Exactly solvable pieces for the spin-1/2 Heisenberg model on a 6/13-depleted triangular lattice, J = (1, 1, −1, 1/4)

Spins 1/2 sit on an infinite triangular lattice with 6/13 of its sites removed. Its 2D cell has seven sites (A1 to A3, B1 to B3, C), and C(0,−1) is C shifted by (0,−1) cells. Each cell's twelve bonds form four symmetry classes:
class 1, J₁ = 1: A1–B1, A2–B3, A3–B2 (making dimers)
class 2, J₂ = 1: A1–B2, A2–B1, A3–B3 (making dimers)
class 3, J₃ = −1: A1–A2, A1–A3, A2–A3 (making triangles)
class 4, J₄ = 1/4: B1–C(0,−1), B2–C(−1,0), B3–C (making three-arm stars)
H = Σ J Sᵢ·Sⱼ counts each bond once, with ħ = 1. Bound the ground-state energy per site, e.

Decimal bounds are rounded outwards (lower ones down, upper ones up). Gaps and percentages come from the printed numbers.

Let cₖ be the mean of ⟨S·S⟩ over class k. The classes have 3/7, 3/7, 3/7 and 3/7 bonds per site, so e = (3/7)c₁ + (3/7)c₂ − (3/7)c₃ + (3/28)c₄. An operator inequality on a small piece, averaged over its symmetry copies, constrains c₁, c₂, c₃ and c₄ in any state. Minimizing e under such constraints gives a lower bound. A piece's sites are numbered as listed, and a sum of spins shares its letter with its quantum number.

Single bonds allow −3/4 ≤ c₁, c₂, c₃, c₄ ≤ 1/4, so e ≥ −93/112, with the optimum c = (−3/4, −3/4, 1/4, −3/4).

Stars.
(a) On the two-arm star {A1, B1, B2}, K = S₂+S₃ and T = S₁+K give S₁·K = (1/2)T(T+1) − (1/2)K(K+1) − 3/8, with minimum −1 at (K, T) = (1, 1/2) (next 0 at (0, 1/2), then 1/2 at (1, 3/2)). Its bonds 1–2 (class 1) and 1–3 (class 2) give c₁ + c₂ ≥ −1, which the last optimum's −3/2 violates.
(b) On the three-arm star {B1, A1, A2, C(0,−1)}, K = S₂+S₃+S₄ and T = S₁+K give S₁·K = (1/2)T(T+1) − (1/2)K(K+1) − 3/8, with minimum −5/4 at (K, T) = (3/2, 1) (next −3/4 at (1/2, 0), then 1/4 at (1/2, 1)). Its bonds 1–2 (class 1), 1–3 (class 2) and 1–4 (class 4) give c₁ + c₂ + c₄ ≥ −5/4, which the last optimum's −9/4 violates.
By c₃ ≤ 1/4, (a) and (b), e = (3/7)(−c₃) + (9/28)(c₁ + c₂) + (3/28)(c₁ + c₂ + c₄) ≥ −3/28 − 9/28 − 15/112 = −9/16, now at c = (−1/4, −3/4, 1/4, −1/4).

Simplices.
(c) On the triangle {A1, A2, B1}, T = S₁+S₂+S₃ gives S₁·S₂ + S₁·S₃ + S₂·S₃ = (1/2)T(T+1) − 9/8, with minimum −3/4 at T = 1/2 (next 3/4 at 3/2). Its bonds 1–3 (class 1), 2–3 (class 2) and 1–2 (class 3) give c₁ + c₂ + c₃ ≥ −3/4, which the last optimum's −3/4 just meets.
They gain nothing, as c = (−1/4, −3/4, 1/4, −1/4) still satisfies both inequalities kept for these pieces. The other is 3c₃ ≥ −3/4, from equal weights on the triangle {A1, A2, A3}.

Complete multipartite pieces gain nothing, as c = (−1/4, −3/4, 1/4, −1/4) still satisfies the one inequality kept for these pieces: c₁ + c₂ + 2c₃ ≥ −2, from equal weights on the square {A1, A2, A3, B1} (opposite corners first).

Pieces with weighted inner bonds gain nothing, as c = (−1/4, −3/4, 1/4, −1/4) still satisfies all 33 inequalities kept for these pieces, which aren't listed here.

Trial states give upper bounds.
Put B1, B2 and B3 down and A1, A2, A3 and C up in every cell. Then 3 of 3, 3 of 3, 0 of 3 and 3 of 3 bonds are antiparallel, so c = (−1/4, −1/4, 1/4, −1/4) and e ≤ −39/112 < −0.3482.
On each antiparallel bond of class 1 or 2, with i up and j down, now apply exp(−2iθ SˣᵢSʸⱼ), and write s = sin θ, u = cos θ. These gates commute, and a partner of spin S shortens a site's mean spin by u^(2S). Summing 2S over a site's partners gives m = 2 (A1, A2, A3, B1, B2, B3) and 0 (C). With g = uᵐ⁻¹, a gated bond's ⟨S·S⟩ is multiplied by gᵢgⱼ + s(gᵢ + gⱼ), and any other's by u^(2S) for each partner that its ends don't share:
  c₁ = −(1/4)u² − (1/2)su
  c₂ = −(1/4)u² − (1/2)su
  c₃ = (1/4)u²
  c₄ = −(1/4)u²
At s = 0.43, c ≈ (−0.3979, −0.3979, 0.2038, −0.2038) and e ≤ −0.4502.
Or isolate the bonds {A1, B1}, {A2, B3} and {A3, B2}, repeated in every cell, and leave the other spin unpolarized. Rotation-averaged ground states make all other bonds vanish. So e ≤ (−3 × 3/4)/7 = −9/28 < −0.3214.

Each row keeps the pieces above it, except in the last column. Gaps run from the exact fractions above to the −0.4502 of the gated state, relative to its magnitude.
pieces added | inequalities kept for these pieces (the strongest for each left side) | e ≥ | gap | e ≥ from these and single bonds
single bonds | 8 | −0.8304 | 84% | −0.8304
stars | 12 | −0.5625 | 25% | −0.5625
simplices | 2 | −0.5625 | 25% | −0.6161
complete multipartite pieces | 1 | −0.5625 | 25% | −0.8304
pieces with weighted inner bonds | 33 | −0.5625 | 25% | −0.5625
The last column also rests on:
  2c₁ + 2c₂ + c₃ + 2c₄ ≥ −9/4, from weights 2 (1–2, 1–3, 1–4) and 1 (3–4) on the tailed triangle {B1, C(0,−1), A1, A2}
  2c₁ + 2c₂ + 2c₃ ≥ −3/2, from weights 1 (1–2, 1–3, 1–4, 1–5, 2–3, 4–5) on the bow tie {A1, A2, B1, A3, B2}
  for simplices, e = (6/7)(−c₃) + (3/28)c₄ + (3/7)(c₁ + c₂ + c₃) ≥ −3/14 − 9/112 − 9/28 = −69/112
  for pieces with weighted inner bonds, e = (45/56)(−c₃) + (3/56)(2c₁ + 2c₂ + c₃ + 2c₄) + (9/56)(2c₁ + 2c₂ + 2c₃) ≥ −45/224 − 27/224 − 27/112 = −9/16
Of the inequalities kept in all rows together, 41 aren't printed above, as no bound in the table needs them.

So −0.5625 ≤ e ≤ −0.4502. The gated state leaves slack 0.0462 in c₃ ≤ 1/4, 0.2042 in (a) and 0.2504 in (b). Multiplied by 3/7, 9/28 and 3/28, that is 18%, 58% and 24% of the gap of 0.1123. With e ≤ −0.4502, single bonds and the lettered inequalities force c₁ ≤ 0.100; c₂ ≤ 0.100; c₃ ≥ 0.100; c₄ ≥ −0.600.